Is there a complete gap above band 3 of a hexagonal lattice with plane group p6mm?

An atom in the infinite continuum has H = −∇² + V with

V = −1.5 [cos 2x + cos 2y + cos(2x − 2y)] + 0.4 [cos(3x − 2y) + cos(3x − y) + cos(2x − 3y) + cos(2x + y) + cos(x − 3y) + cos(x + 2y)] + 0.5 [cos 3x + cos 3y + cos(3x − 3y)].

The coordinates are the phases bᵢ·r of the cell's reciprocal basis, so ∇² = ∂x² + ∂x∂y + ∂y², with energies in units of ħ²b₁²/2m. Reciprocal vectors G = (h, j) have integer entries, and |G|² = h² + hj + j². Bound Δ = min E₄(k) − max E₃(k), over the whole Brillouin zone of the primitive cell.

Bounds are rounded outwards (lower ones down, upper ones up), and squared distances are rounded up. Percentages and bounds on Δ come from the printed numbers, unless marked “before rounding” or “by slope”.

Term by term V ≥ −(1.5×3 + 0.4×6 + 0.5×3) = −8.4, and subdividing the cell proves V ≥ v = −5.81.

Symmetry and time reversal leave 1/12 of the zone, a triangle with corners Γ = (0, 0), M = (1/2, 0) and K = (1/3, 1/3), where |k|² ≤ 1/3. Plane waves up to a cutoff give upper bounds. On the rest H(k) ≥ d(G) = (|G| − |k|max)² − 5.81. If every d exceeds 0, subtracting Σ V|G⟩⟨G|V/(d) over them (Schur) gives a lower matrix, whose levels below 0 are lower bounds at every k. Where a coarse search puts the edges, the two matrices give:

G² up to | waves | least d | E₃ at Γ | E₄ at K
3 | 13 | (√4 − 0.577)² − 5.81 ≈ −3.8 | ≤ −0.08, no lower bound | ≤ 0.34, no lower bound
4 | 19 | (√7 − 0.577)² − 5.81 ≈ −1.5 | ≤ −0.61, no lower bound | ≤ −0.07, no lower bound
13 | 55 | (√16 − 0.577)² − 5.81 ≈ 5.9 | [−1.283, −1.232] | [−0.157, −0.140]
27 | 97 | (√28 − 0.577)² − 5.81 ≈ 16.4 | [−1.2557, −1.2533] | [−0.14833, −0.14795]
49 | 187 | (√52 − 0.577)² − 5.81 ≈ 38.2 | [−1.25474, −1.25472] | [−0.14822, −0.14821]

With 187 waves, the symmetry points and corners show that Δ ≤ −0.14 + 1.26 = 1.12:

k | levels for V = 0 | lower bands, roughly | E₃ | E₄
Γ | 0, 1 (×6) | −1.4, −1.3 | [−1.26, −1.25] | [−0.12, −0.11]
M | 1/4 (×2), 3/4 (×2) | −1.4, −1.3 | [−1.26, −1.25] | [−0.15, −0.14]
K | 1/3 (×3), 4/3 (×3) | −1.3, −1.3 | [−1.26, −1.25] | [−0.15, −0.14]

In between, use that H(k) − |k|² is affine in k. Cut the domain into six cells and freeze the three lowest states of each centre. Their top Ritz value is at least E₃ and convex in k, so the corners prove E₃ ≤ −1.22:

corners | top Ritz value there
Γ, (1/4, 0), (1/12, 1/12) | −1.23, −1.23, −1.25
(1/12, 1/12), (1/4, 0), (1/6, 1/6) | −1.24, −1.24, −1.24
(1/6, 1/6), (1/3, 1/12), K | −1.23, −1.24, −1.22
(1/4, 0), M, (1/6, 1/6) | −1.24, −1.22, −1.23
(1/3, 1/12), (5/12, 1/6), K | −1.23, −1.25, −1.23
(1/3, 1/12), M, (5/12, 1/6) | −1.24, −1.24, −1.24

For E₄, cut the domain afresh, and in each cell add to the lower matrix a large multiple of the projector on the centre's three lowest states. That has rank three, so the least eigenvalue μ is still at most E₄. For any point c, μ − |k − c|² is concave in k, so its least value at the corners bounds the whole cell. With rounded entries this gives E₄ ≥ −0.17:

corners | μ there | c | squared distance to c | least difference
Γ, (1/4, 0), (1/6, 1/6) | −0.12, −0.14, −0.14 | (0.12, 0.08) | 0.04, 0.02, 0.02 | −0.16
(1/6, 1/6), (1/3, 1/12), (1/4, 1/4) | −0.14, −0.15, −0.15 | (0.29, 0.17) | 0.02, 0.01, 0.01 | −0.16
(1/4, 0), M, (1/6, 1/6) | −0.14, −0.15, −0.14 | (0.35, 0.07) | 0.03, 0.02, 0.03 | −0.17
(1/4, 1/4), (1/3, 1/12), K | −0.15, −0.15, −0.15 | (0.33, 0.21) | 0.01, 0.02, 0.02 | −0.17
(1/3, 1/12), (5/12, 1/6), K | −0.15, −0.15, −0.15 | (0.33, 0.21) | 0.02, 0.01, 0.02 | −0.17
(1/3, 1/12), M, (5/12, 1/6) | −0.15, −0.15, −0.15 | (0.42, 0.08) | 0.01, 0.01, 0.01 | −0.16

Conversely, E₃ ≥ −1.254738 at Γ and E₄ ≤ −0.148210 at K, so Δ ≤ 1.106528. The slack is the distance to that, as a share of its size. Now bisect the worst cell repeatedly, each half keeping its parent's bound if that is better. Here the corner values and distances aren't rounded. For comparison, the last column uses only that √(E + 5.81) has slope at most 1 in k, with at least as many cells.

cells | max E₃ ≤ | min E₄ ≥ | Δ ≥ | slack | time | Δ ≥, by slope
1 + 1 | −1.10 | −0.23 | 0.87 | 21% | 28 ms | −2.02
6 + 6 | −1.224 | −0.164 | 1.060 | 4.2% | 0.2 s | −0.40
24 + 24 | −1.2475 | −0.1493 | 1.0982 | 0.75% | 0.8 s | 0.36
100 + 100 | −1.25378 | −0.14822 | 1.10556 | 0.087% | 3.8 s | 0.73
400 + 100 | −1.254723 | −0.148212 | 1.106511 | 0.0015% | 6.3 s | 0.92

So 1.106511 ≤ Δ ≤ 1.106528, and the gap is complete. Before rounding, the cutoff's uncertainty in the two levels behind the upper bound makes up 58% of this interval. Discarding the cells whose bounds rule them out puts the minimum within 0.032 of K, up to symmetry.

The same proof at other depths gives:

V scaled by | max E₃ | min E₄ | Δ
0.25 | [0.69, 0.70] | [0.64, 0.65] | [−0.06, −0.04]
0.5 | [0.17, 0.18] | [0.36, 0.37] | [0.18, 0.20]
0.75 | [−0.49, −0.48] | [0.10, 0.11] | [0.58, 0.60]
1 | [−1.254738, −1.254723] | [−0.148212, −0.148210] | [1.106511, 1.106528]

The gap opens between 0.25 and 0.5 times this depth.